Bounds on the magnetization of the t–J model on the chain at n = 2/5

Spin-½ electrons move on an infinite one-dimensional lattice, and the operators c are projected so that no site is doubly occupied. The bonds are j–(j+1). Each site has two bonds.

  H = Σ_bonds [−t T_ij + J(S_i·S_j − (1/4) n_i n_j)],

with T_ij = Σ_σ (c†_iσ c_jσ + h.c.), n_i = n_i↑ + n_i↓ and S_i the spin at i. Here t = 1 and J = 0.2. There are n = 2/5 electrons per site. Let m be twice the total Sᶻ per site, and e(m) the lowest energy per site at that m. How large can m be in a ground state, with and without a field term −b m?

Bounds are rounded outwards (lower ones down, upper ones up), and the lines' intercepts down. Percentages come from the printed numbers.

Lower bounds come from Anderson's argument. In a symmetry-averaged state equivalent terms have equal means, so one cell of H − μ Σ n_i − 2bSᶻ has the same mean as any cluster operator h with the same total coefficient for each type of term. That mean is at least the lowest level of h over all particle numbers. The coefficients are optimized on the sites 0 1 2 3 4, and then on 0 1 2 3 4 5 6 7 8, there with T_ij and S_i·S_j allowed on further pairs, in 5 s a point. Upper bounds are from matrix-product states of bond dimension up to 56. The gap between the two is given relative to the energy 0.6072 that the lowest trial state gains over uncorrelated sites, filled at random. These have energy −0.0080.

At m = 2/15, with sites numbered from 1 as listed, the coefficients on five sites, at μ = −0.54 and b = 0.03, round to
  h = −0.28(T_12 + T_45)/2 − 0.72(T_23 + T_34)/2 + 0.09(S_1·S_2 + S_4·S_5)/2 + 0.11(S_2·S_3 + S_3·S_4)/2 − 0.01(n_1 n_2 + n_4 n_5)/2 − 0.04(n_2 n_3 + n_3 n_4)/2 + 0.3(n_2 + n_4)/2 + 0.24 n_3 − 0.02(Sᶻ_1 + Sᶻ_5)/2 − 0.03(Sᶻ_2 + Sᶻ_4)/2 − 0.01 Sᶻ_3.
With 0, 1, 2, … electrons the lowest levels are about 0.00, −0.35, −0.443, −0.441, −0.25, 0.39. The proved minimum gives e ≥ −0.4434 − 0.54 × 0.4 + 0.03 × 2/15 = −0.6554. A separate certificate, not shown, has less rounded coefficients, and its own minimum over all particle numbers gives −0.6550.

At m = 4/15, the coefficients on five sites, at μ = −0.53 and b = 0.03, round to
  h = −0.28(T_12 + T_45)/2 − 0.72(T_23 + T_34)/2 + 0.09(S_1·S_2 + S_4·S_5)/2 + 0.11(S_2·S_3 + S_3·S_4)/2 − 0.02(n_1 n_2 + n_4 n_5)/2 − 0.03(n_2 n_3 + n_3 n_4)/2 + 0.01(n_1 + n_5)/2 + 0.29(n_2 + n_4)/2 + 0.23 n_3 − 0.02(Sᶻ_1 + Sᶻ_5)/2 − 0.03(Sᶻ_2 + Sᶻ_4)/2 − 0.01 Sᶻ_3.
The levels are about 0.00, −0.36, −0.447, −0.443, −0.26, 0.38. The proved minimum gives e ≥ −0.4473 − 0.53 × 0.4 + 0.03 × 4/15 = −0.6513. A separate certificate with less rounded coefficients gives −0.6512.

The table's other lower bounds, including all those on 9 sites, come from separate certificates that are not shown. Unless stated otherwise, what follows uses the better lower bound in each row. Full polarization is m = 2/5. Each certificate holds at every m, as a line of slope b below e(m).
m | lower bound, 5 sites | lower bound, 9 sites | upper bound | gap | the better bound's line
0 | −0.6587 | −0.6258 | −0.6152 | 1.7% | −0.6258
2/15 | −0.6550 | −0.6242 | −0.6137 | 1.7% | −0.6273 + 0.023m
1/5 | −0.6531 | −0.6225 | −0.6121 | 1.7% | −0.6281 + 0.028m
4/15 | −0.6512 | −0.6203 | −0.6101 | 1.7% | −0.6294 + 0.034m
2/5 | −0.6473 | −0.6156 | −0.6054 | 1.7% | –
At full polarization any large enough b will do, so no line is listed.

Without a field, no line may lie above a trial energy at the ground state's m. Here the state with m = 0 reaches −0.6152, and the table's lines give no useful limit on m. By convexity and spin reversal e(0) is the minimum, so full polarization costs at most −0.6054 + 0.6258 = 0.0204 per site. These bounds do not show that it costs anything.

Convexity also brackets the field that holds a given m between chords (lower limits under 0.01 are left out):
  m = 2/15: b ≤ (−0.6054 + 0.6242)/(4/15) ≤ 0.08
  m = 1/5: b ≤ (−0.6054 + 0.6225)/0.2 ≤ 0.09
  m = 4/15: b ≤ (−0.6054 + 0.6203)/(2/15) ≤ 0.12